Moment hierarchy for the spin-1/2 Heisenberg model on the maple-leaf lattice, J = (1, 1, 1)

Spins 1/2 sit on the infinite maple-leaf lattice (3⁴.6). Its 2D cell has six sites (A1 to A6), and A4(0,−1) is A4 shifted by (0,−1) cells. Each cell's 15 bonds form three symmetry classes:
class 1, J₁ = 1: A1–A2, A1–A5, A2–A5, A3–A4, A3–A6, A4–A6 (making triangles)
class 2, J₂ = 1: A1–A4(0,−1), A2–A6, A3–A5(−1,0) (making dimers)
class 3, J₃ = 1: A1–A3(1,0), A1–A6(0,−1), A2–A3, A2–A4(0,−1), A4–A5(−1,0), A5–A6 (making hexagons)
H = Σ J Sᵢ·Sⱼ counts each bond once, with ħ = 1. Bound the ground-state energy per site, e.

Bounds and proved ranges are rounded outwards (lower ends down, upper ends up), and a tiny safety margin can shift even round values. Gaps and percentages come from the printed numbers.

Let c₁, c₂, c₃ be the means of ⟨S·S⟩ over each class. Then e = c₁ + 0.5 c₂ + c₃. Squares give a first bound. Their four-spin terms cancel by S×S = iS, and an unbonded pair is given its extreme S·S.
Let S be A1's spin, and L₁ the sum over A2, A5, L₂ the spin of A4(0,−1) and L₃ the sum over A3(1,0), A6(0,−1). For U = −2.59 S − 0.43 L₁ − 0.42 L₂ − 0.5 L₃ + iS×(0.87 L₁ + 0.85 L₂ + L₃) and V = 1.29 + S·(0.87 L₁ + 0.85 L₂ + L₃),
  0 ≤ U†·U + V² = 6.695175 + 7.4735 S·L₁ + 7.3351 S·L₂ + 8.35 S·L₃ + 0.752575 L₁² + 1.47045 L₁·L₂ + 1.735 L₁·L₃ + 0.718275 L₂² + 1.695 L₂·L₃ + L₃².
On average S·L₁ = 2c₁, S·L₂ = c₂, S·L₃ = 2c₃, L₁² = 1.5 + 2c₁, L₁·L₂ ≤ 0.25 + c₃, L₁·L₃ ≤ 0.75 + c₂, L₂² = 0.75, L₂·L₃ ≤ 0.25 + c₁ and L₃² ≤ 2, so 18.14715 c₁ + 9.0701 c₂ + 18.17045 c₃ ≥ −1992857/160000.
Multiplying by 0.05511 gives e ≥ −0.68642 + R, with the remainder R = −0.00009 c₁ + 0.00015 c₂ − 0.00138 c₃ (rounded away from zero). Since c₁ ≤ 1/4, c₂ ≥ −3/4 and c₃ ≤ 1/4, R ≥ −0.00048. So e ≥ −0.6869.

Any state bounds e from above. These repeat a unit along the given cell vectors, perhaps with commuting or disjoint gates on top, so that interval arithmetic can evaluate them on the infinite lattice.
optimized unit | repeated by | e ≤
18 unentangled spins | (1,2) (1,−1) | −0.3415
18 spins with 45 commuting gates exp(−iθSᶻSᶻ), one a bond, in local axes | (1,2) (1,−1) | −0.4789
one 12-site cluster | (1,2) (1,0) | −0.4703
one 14-site and one 10-site cluster joined by five 4-site gates | (2,0) (1,2) | −0.4924

The matrix ⟨P†Q⟩ over any list of operators is positive semidefinite in every state. A ground state averaged over symmetries keeps its energy, so entries can be equated under translations and 6 point operations, and many vanish or coincide by spin symmetries and time reversal. Optimizing over the remaining entries, or moments, is a semidefinite program, whose dual certificate is verified in interval arithmetic. The list is centred on A1, with 1 included, and reach is the sum of an operator's sites' distances from the centre, in bonds. For example, with A1, A2, A4(0,−1) as sites 0 to 2, the matrix's real part, summed over components, includes
P \ Q | S₀ | S₁ | S₂ | iS₀×S₁ | iS₀×S₂
S₀ | 3/4 | c₁ | c₂ | −c₁ | −c₂
S₁ | c₁ | 3/4 | c₃ | c₁ | 0
S₂ | c₂ | c₃ | 3/4 | 0 | c₂
iS₀×S₁ | −c₁ | c₁ | 0 | 3/8 − (1/2)c₁ | (1/2)c₃
iS₀×S₂ | −c₂ | 0 | c₂ | (1/2)c₃ | 3/8 − (1/2)c₂

rung | operators added (how many) | moments | e ≥ | relative gap to −0.4924 | uncertified c₁, c₂, c₃ | seconds
1 | Sᵢ to reach 1 (6) | 8 | −1.0246 | 108% | −0.38, 0.0001, −0.65 | <0.1
2 | Sᵢ to reach 3 (30) | 59 | −1.0246 | 108% | −0.38, 0.0001, −0.65 | <0.1
3 | Sᵢ·Sⱼ on bonds to reach 3 (21) | 127 | −0.7438 | 51% | −0.23, −0.001, −0.52 | <0.1
4 | Sᵢ×Sⱼ on bonds to reach 5 (48) | 527 | −0.5905 | 20% | −0.19, −0.08, −0.36 | 0.2
5 | rank-2 SᵢSⱼ on bonds to reach 3 (21) | 527 | −0.5905 | 20% | −0.19, −0.08, −0.36 | 0.2
6 | products of spins two steps apart to reach 2 (45) | 1157 | −0.5836 | 19% | −0.19, −0.08, −0.35 | 0.9
7 | three-spin products to reach 2 (40) | 1343 | −0.5702 | 16% | −0.19, −0.04, −0.36 | 2
8 | products of spins two steps apart to reach 3 (81); three-spin products to reach 5 (212) | 6985 | −0.5618 | 14% | −0.19, −0.03, −0.36 | 66
Rank 2 is the symmetric traceless part of the tensor product, and pairs two steps apart get all three products. Three-spin products live on connected triples, as Sᵢ(Sⱼ·Sₖ) and Sᵢ·(Sⱼ×Sₖ). The levels of a two-arm star require 2c₃ ≥ −1, but rungs 1, 2 and 3 have −1.30, −1.30 and −1.04. Rung 4 has −0.72.

Starting from rung 7's −0.5702, each group of operators is either dropped or extended by one shell, and the extensions' gains were used to choose rung 8:
operators | e ≥ if dropped | next reach (how many) | moments | e ≥ if extended
Sᵢ | −0.5853 | 4 (49) | 1811 | −0.5700
Sᵢ·Sⱼ on bonds | −0.5702 | 4 (27) | 1415 | −0.5701
Sᵢ×Sⱼ on bonds | −0.5886 | 6 (60) | 1587 | −0.5696
rank-2 SᵢSⱼ on bonds | −0.5702 | 4 (27) | 1415 | −0.5702
products of spins two steps apart | −0.5735 | 3 (81) | 1742 | −0.5691
three-spin products | −0.5836 | 3 (100) | 1804 | −0.5654
Dropping Sᵢ×Sⱼ on bonds costs most, 0.0184 or 24% of that rung's gap. Of the extensions that were run, that of three-spin products gains most, 0.0048 or 6.2% of that rung's gap. Adding Sᵢ·Sⱼ on bonds gained 0.2808 at first, but none of that is lost by dropping them now.

Rung 8 raises the −0.6869 worked out above to −0.5618, with a separate certificate that isn't printed. So −0.5618 ≤ e ≤ −0.4924, which is 0.1509 to 0.2203 below the unentangled state's −0.3415. Diagonalizing 18 sites with periods (1,2) (1,−1) gives an uncertified −0.5475. Minimizing and maximizing a mean under rung 7 and e ≤ −0.4924 bounds it too.
symmetry-averaged mean | rung 8, uncertified | best trial state | proved range
c₁ | −0.188 | −0.174 | −0.251 to 0.026
c₂ | −0.031 | −0.013 | −0.405 to 0.180
c₃ | −0.358 | −0.312 | −0.466 to −0.086
S·S on A1–A6 (2 steps) | 0.135 | not run | −0.127 to 0.243
S·S on A1–A2(1,0) (2 steps) | 0.157 | not run | ≥ −0.172
S·S on A1–A4(1,−1) (3 steps) | −0.146 | not run | ≥ −0.464
S·S on A1–A4 (3 steps) | −0.126 | not run | not run
S·S on A1–A3(1,1) (4 steps) | 0.121 | not run | not run

At other values of J₃, rung 7 and a state with commuting gates, its repeating unit and angles chosen afresh for each row, give these bounds, beside the rung's uncertified means:
J₃ | e ≥ | e ≤ | relative gap | c₁ | c₂ | c₃ | S·S on A1–A6
0.25 | −0.4503 | −0.3862 | 17% | −0.20 | −0.54 | 0.06 | 0.13
0.5 | −0.4492 | −0.3749 | 20% | −0.23 | −0.37 | −0.08 | 0.16
0.75 | −0.4919 | −0.4040 | 22% | −0.22 | −0.15 | −0.26 | 0.16
1.25 | −0.6658 | −0.5682 | 17% | −0.17 | 0.01 | −0.40 | 0.13
1.5 | −0.7693 | −0.6628 | 16% | −0.15 | 0.03 | −0.42 | 0.12
2 | −0.9867 | −0.8580 | 15% | −0.12 | 0.04 | −0.44 | 0.10